A four-state model of the inverse-distance sum at P in cis-diphosphene, bounded by hand

cis-Diphosphene, HPPH, is a chain H–P–P–H with dihedral angle τ (0° is cis), with its middle bond along z, lying in the yz plane when planar. It has P–H = 1.43 Å, P–P = 2.05 Å, ∠HPP = 100° and τ = 0°. Take the Coulomb Hamiltonian Ĥ of 8 electrons (24 more are frozen) in 8 orbitals: 6a₁² 6b₂² 7a₁² 2b₁² of Hartree–Fock (RHF) in cc-pVDZ, and the 4 virtual combinations closest to the STO-3G space. A is the inverse-distance sum at P, Σ1/r over the active electrons, with r measured from the P nucleus, averaged over the 2 such atoms (in a₀⁻¹).

Keep only the RHF determinant Φ and the normalized parts 2b₁² → 2a₂² of ĤΦ, 6a₁ → 8a₁ of AΦ and 7a₁ 2b₁ → 2a₂ 7b₂ of ĤΦ. In that order, rounding defines a finite model. With rows separated by semicolons, the energy above Φ's, in 0.01 Eh, is
H = [0, 10, 0, 11; 10, 44, 0, 10; 0, 0, 70, 0; 11, 10, 0, 84],
and A = 3.1632 + 0.01B, with
B = [0, 0, 13, 0; 0, 17, 0, 0; 13, 0, 1, 0; 0, 0, 0, 21].
Enclose ⟨B⟩ in the lowest eigenvector ψ of H, whose eigenvalue is E₀. Bounds are rounded outwards.

The bounds on s² and 2sΔ, and the second proof's energy U, are rounded up before they are used. Widths and the percentage come from the printed numbers.

Without its first row and column, H has Gershgorin discs that start at 44 − 10 = 34, 70 and 84 − 10 = 74. By interlacing, its second eigenvalue is at least β = 34. The discs of B give −13 ≤ B ≤ 21. A trial vector with mean energy U and variance σ² is within an angle of ψ whose sine s obeys s² ≤ σ²/(σ² + (β − U)²). If B has mean b and variance Δ² in it, splitting ψ along and across it gives b − 2sΔ − s²(b + 13) ≤ ⟨B⟩ ≤ b + 2sΔ + s²(21 − b).

Φ itself has U = b = 0, σ² = 10² + 11² = 221 and Δ² = 13² = 169. So s² ≤ 221/(221 + 34²) ≈ 0.161, 2sΔ ≤ 10.5, and ⟨B⟩ lies in [−13, 14].

First-order perturbation theory gives (1, −10/44, 0/70, −11/84), and 20 times that rounds to v = (20, −5, 0, −3). Then v·v = 434, Hv = (−83, −50, 0, −82) and Bv = (0, −85, 260, −63), so U = −1164/434 ≈ −2.6820, σ² = 16113/434 − U² ≈ 29.933, b = 614/434 ≈ 1.415 and Δ² = 78794/434 − b² ≈ 179.6. So s² ≤ 29.933/(29.933 + 36.682²) ≈ 0.0218, 2sΔ ≤ 3.96, and ⟨B⟩ lies in [−2.9, 5.9].

Correcting each entry but the first by its residual over H_ii − U gives (20, −5 + 63.4/46.7, 0/72.7, −3 + 90/86.7), and 5 times that rounds to v = (100, −18, 0, −10). Then v·v = 10424, Hv = (−290, 108, 0, 80) and Bv = (0, −306, 1300, −210), so U = −31744/10424 ≈ −3.045280, σ² = 102164/10424 − U² ≈ 0.52711, b = 7608/10424 ≈ 0.730 and Δ² = 1827736/10424 − b² ≈ 174.8. So s² ≤ 0.52711/(0.52711 + 37.045²) ≈ 0.000384, 2sΔ ≤ 0.519, and ⟨B⟩ lies in [0.2, 1.3].

A second proof needs no gap. If H + λB − L is positive, its mean in ψ gives λ⟨B⟩ ≥ L − E₀ ≥ L − U, with U = −3.0452 from the last v. Each L is just under the lowest eigenvalue of H + λB, found numerically, at the best of 12 round λ of each sign. For λ = 0.05 and L = −3.0185 that matrix is [3.0185, 10, 0.65, 11; 10, 47.8685, 0, 10; 0.65, 0, 73.0685, 0; 11, 10, 0, 88.0685]. Eliminating from the last row up, exactly but shown rounded, leaves [1.64457, 8.75097, 0.65; 8.75097, 46.73302, 0; 0.65, 0, 73.0685], then [1.63879, 8.75097; 8.75097, 46.73302], and finally 1.63879 − 8.75097²/46.73302 ≈ 0.0001. All pivots are positive, so ⟨B⟩ ≥ (−3.0185 + 3.0452)/0.05 = 0.534.

For λ = −0.05 and L = −3.0992 that matrix is [3.0992, 10, −0.65, 11; 10, 46.2492, 0, 10; −0.65, 0, 73.0492, 0; 11, 10, 0, 86.0492]. Eliminating from the last row up, exactly but shown rounded, leaves [1.69303, 8.72166, −0.65; 8.72166, 45.08707, 0; −0.65, 0, 73.0492], then [1.68724, 8.72166; 8.72166, 45.08707], and finally 1.68724 − 8.72166²/45.08707 ≈ 0.0001. All pivots are positive, so ⟨B⟩ ≤ (−3.0992 + 3.0452)/(−0.05) = 1.08.

The second proof's interval is 2.0 times narrower than the first proof's best. Together they put ⟨B⟩ in [0.534, 1.08], and this model's ⟨A⟩ in [3.16854, 3.174] a₀⁻¹. Diagonalization (uncertified) gives E₀ = −3.0527, a second eigenvalue of 42.8 against β = 34, and ⟨B⟩ = 0.807, of whose size the width is 68%. With all ¹A₁ states of these orbitals, ⟨A⟩ would be 3.171; the bounds cover neither the truncation nor the rounding.